The saturation field of a spin-(3/2, ½) Heisenberg strip with two sites, one triangle and one square per cell

Each cell n ∈ ℤ has spins aₙ and bₙ of lengths 3/2 and ½ (ħ = 1), and

H = H₀ − h Sᶻ_total, with H₀ = Σₙ [aₙ·bₙ + aₙ·aₙ₊₁ + aₙ·aₙ₊₂ + bₙ·bₙ₊₁].

Bracket h_sat, the least h at which the polarized state is a ground state.

Upper bounds are rounded up.

The polarized state has ⟨H₀⟩ = 3/4 + 2 × 9/4 + 1/4 = 5.5 per cell. A magnon (one spin lowered by a step) of momentum k costs an eigenvalue of h + T, where the Hermitian matrix T has

T_aa = −6.5 + 3 cos k + 3 cos 2k, T_bb = −2.5 + cos k, T_ab = 0.5√3.

With u = cos k, det(h + T) = h² + 6u²h + 4uh − 12h + 6u³ − 12u² − 17u + 23. This is h(h − 2) at k = 0 and h² − 10h + 22 at k = π. Over all k, the largest root in h occurs at k ≈ 0.581π. Below it a magnon lowers the energy, so h_sat ≥ h₁ ≈ 9.97876.

For each spin let ν = s − Sᶻ and β = S⁺/√(2s). Then, summing the quadratic form over sites, H = const + β†(h + T)β + V, with

V = Σₙ [ν(aₙ)ν(bₙ) + ν(aₙ)ν(aₙ₊₁) + ν(aₙ)ν(aₙ₊₂) + ν(bₙ)ν(bₙ₊₁) + (h − 6.5) ν(aₙ)(ν(aₙ) − 1)/3].

Every part is nonnegative at h₁, so h_sat = h₁ exactly.

For comparison, H is the sum of the translates of

K = (1/2) (a₁·b₁ + a₂·b₂ + a₁·a₂ + a₂·a₃) + a₁·a₃ + b₁·b₂ − h[(1/3) (aᶻ₁ + aᶻ₂ + aᶻ₃) + (1/2) (bᶻ₁ + bᶻ₂)],

whose polarized state lies below all its states with 1, 2, 3 and 4 magnons beyond h ≈ 11.7131, 10.236, 8.805 and 7.159 respectively (no larger number needs more than the highest of these), so h_sat ≤ 11.714. Adding to K the best terms that cancel between translates gives 9.97877.

With coupling g on bₙ·bₙ₊₁, the cluster b₁…a₄ confirms each h₁ as h_sat to 0.00001:

g | h₁ | reached at
−1 | 9.9523 | k ≈ 0.580π
0.25 | 9.9670 | k ≈ 0.581π
0.5 | 9.9706 | k ≈ 0.581π
1.5 | 9.9884 | k ≈ 0.581π
2 | 10.0001 | k ≈ 0.582π
3 | 10.0322 | k ≈ 0.583π